Weighted clusters for the spin-1 Heisenberg model in a field on the breathing kagome lattice, J = (1, 0.3), h = 1.2

Spins 1 sit on the infinite breathing kagome lattice. Its 2D cell has three sites (A1 to A3), and A2(1,−1) is A2 shifted by (1,−1) cells. Each cell's six bonds form two symmetry classes:
class 1, J₁ = 1: A1–A2, A1–A3, A2–A3 (making triangles)
class 2, J₂ = 0.3: A1–A2(1,−1), A1–A3(0,−1), A2–A3(−1,0) (making triangles)
H = Σ J Sᵢ·Sⱼ − h Σ Sᶻᵢ counts each bond once, with h = 1.2 and ħ = 1. Bound the ground-state energy per site, e.

Bounds are rounded outwards (lower ones down, upper ones up). Gaps and percentages come from the printed numbers.

Let c₁, c₂ be the means of ⟨S·S⟩ over each class and m that of ⟨Sᶻ⟩ over the sites. Then e = c₁ + 0.3 c₂ − 1.2 m. Let each bond take the field (6/13)|J| from each end. One bond has S·S = −2, −1, 1 at total spin 0, 1, 2, and its lowest levels there are −2, −19/13, 1/13 in class 1; −0.6, −57/130, 3/130 in class 2. Term by term, e ≥ −2 − 0.6 = −2.6000.

Any state bounds e from above. These repeat a unit along the given cell vectors, perhaps with commuting or disjoint gates on top, so that interval arithmetic can evaluate them on the infinite lattice.
optimized unit | repeated by | e ≤
three unentangled spins | (1,0) (0,1) | −0.8346
three spins with 6 commuting gates exp(−iθSᶻSᶻ), one a bond, in local axes | (1,0) (0,1) | −1.0638
two 9-site clusters | (2,−2) (1,2) | −1.1082
two 9-site clusters joined by six 3-site gates | (3,−3) (1,1) | −1.1225

For Anderson's cluster bound, spread one cell's total couplings, 3 for c₁, 0.9 for c₂ and −3.6 for m, over the matching terms in a cluster, to make an operator W. Averaged over its symmetry copies, ⟨W⟩ = 3e in the ground state, so e ≥ λ/3 for its lowest eigenvalue λ. The weights can be tuned, and other terms added with weights that cancel over equivalent places, since neither changes that average. These are five of 35 clusters tried with tuned weights, each the best trade-off of bound and simplicity in its size range, except III, picked as a weaker contrast:
I, A1 with its four neighbours: A1, A2, A3, A3(0,−1), A2(1,−1)
II, a class-2 triangle with three of its six neighbours: A1, A3(0,−1), A2(1,−1), A2, A3, A1(0,−1)
III, a hexagon: A1, A2, A3(−1,0), A1(−1,0), A2(0,−1), A3(0,−1)
IV, A1 with two of its four neighbours and four further sites: A1, A3(0,−1), A2(1,−1), A2(0,−1), A3(1,−1), A1(0,−1), A1(1,−1)
V, a class-2 triangle with its six neighbours: A1, A3(0,−1), A2(1,−1), A2, A3, A1(0,−1), A2(0,−1), A1(1,−1), A3(1,−1)

The table has certified lower bounds on e, with the number of free weights in brackets. The gap is from a row's best bound to the best trial state's energy, relative to that energy's magnitude, 1.1225.
cluster | sites | bonds by class | equal weights | tuned weights | added one- and two-site terms | added three-site terms | gap | seconds
I | 5 | 3+3 | −1.4874 | −1.2167 (4) | −1.2089 (16) | −1.2068 (24) | 7.5% | 1
II | 6 | 4+3 | −1.5419 | −1.2150 (10) | −1.2072 (63) | −1.1972 (195) | 6.7% | 13
III | 6 | 3+3 | −2.0787 | none free | none free | none free | 85% | 0.2
IV | 7 | 6+3 | −1.3087 | −1.1834 (6) | −1.1772 (35) | −1.1728 (103) | 4.5% | 12
V | 9 | 9+3 | −1.2089 | −1.1670 (2) | −1.1657 (8) | not run | 3.8% | 20
On V, tuned weights close 48% of the gap from −1.2089 and added one- and two-site terms 1.5%. The 5 sites of I beat the 6 of III by 0.8719.

Number the sites of V from 1 to 9. Each row's terms share its weight evenly.
for | terms | equal weight | mean in a ground state of that W | tuned weight
c₁ | 1–4, 1–5, 2–6, 2–7, 3–8, 3–9 | 2 | −0.944 | 2.12
c₁ | 4–5, 6–7, 8–9 | 1 | 0.000 | 0.88
c₂ | 1–2, 1–3, 2–3 | 0.9 | −0.598 | 0.9
m | 1, 2, 3 | −1.2 | −0.059 | −1.81
m | 4, 5, 6, 7, 8, 9 | −2.4 | 0.530 | −1.79
Equal weights let c₁ be −0.944 on 1–4 but 0.000 on the equivalent 4–5. Tuning gives these two terms the weights 0.35 and 0.29, and both means become −0.706 in a mixture of the tuned W's lowest states. For total Sᶻ = 0, 1, 2, 3, 4, W's lowest levels are −3.4341, −3.4986, −3.5018, −3.5011, −3.3055, and no other sector goes below the least of them. With these rounded weights, interval Cholesky factorization proves W ≥ −3.5019, so e ≥ −1.1673. The table's −1.1670 comes from a separate certificate, with the weights tuned to seven decimals.

The best lower bound is the table's entry for V with added one- and two-site terms, whose certificate isn't printed. So −1.1657 ≤ e ≤ −1.1225, which is 0.2879 to 0.3311 below the unentangled state's −0.8346. Diagonalizing 9 sites with periods (1,1) (1,−2) gives an uncertified −1.1374.
uncertified mean | optimum of cluster V | best trial state | difference × coefficient in e
c₁ | −0.7180 | −0.6351 | 0.0829
c₂ | −0.5159 | −0.2913 | 0.0674
m | 0.2441 | 0.3333 | −0.1070
The last column adds up to 0.0433, which differs from cluster V's gap of 0.0432 owing to rounding.

Retuning cluster IV, without added terms, at other values of h gives these bounds, beside its uncertified means:
h | e ≥ | c₁ | c₂ | m
0.45 | −1.1055 | −0.93 | −0.54 | 0.03
0.7 | −1.1136 | −0.92 | −0.56 | 0.04
0.95 | −1.1383 | −0.83 | −0.59 | 0.14
1.45 | −1.2591 | −0.64 | −0.48 | 0.33
1.7 | −1.3431 | −0.62 | −0.46 | 0.35
2.2 | −1.5315 | −0.52 | −0.44 | 0.40
Used as a trial state at another h, the original ground state has energy e + (−m)(h − 1.2), which can't be below that row's bound. Since e ≤ −1.1225, h = 2.2 gives m ≤ (−1.5315 + 1.1225)/(−1) ≤ 0.409 and h = 0.45 gives m ≥ (−1.1055 + 1.1225)/0.75 ≥ 0.022.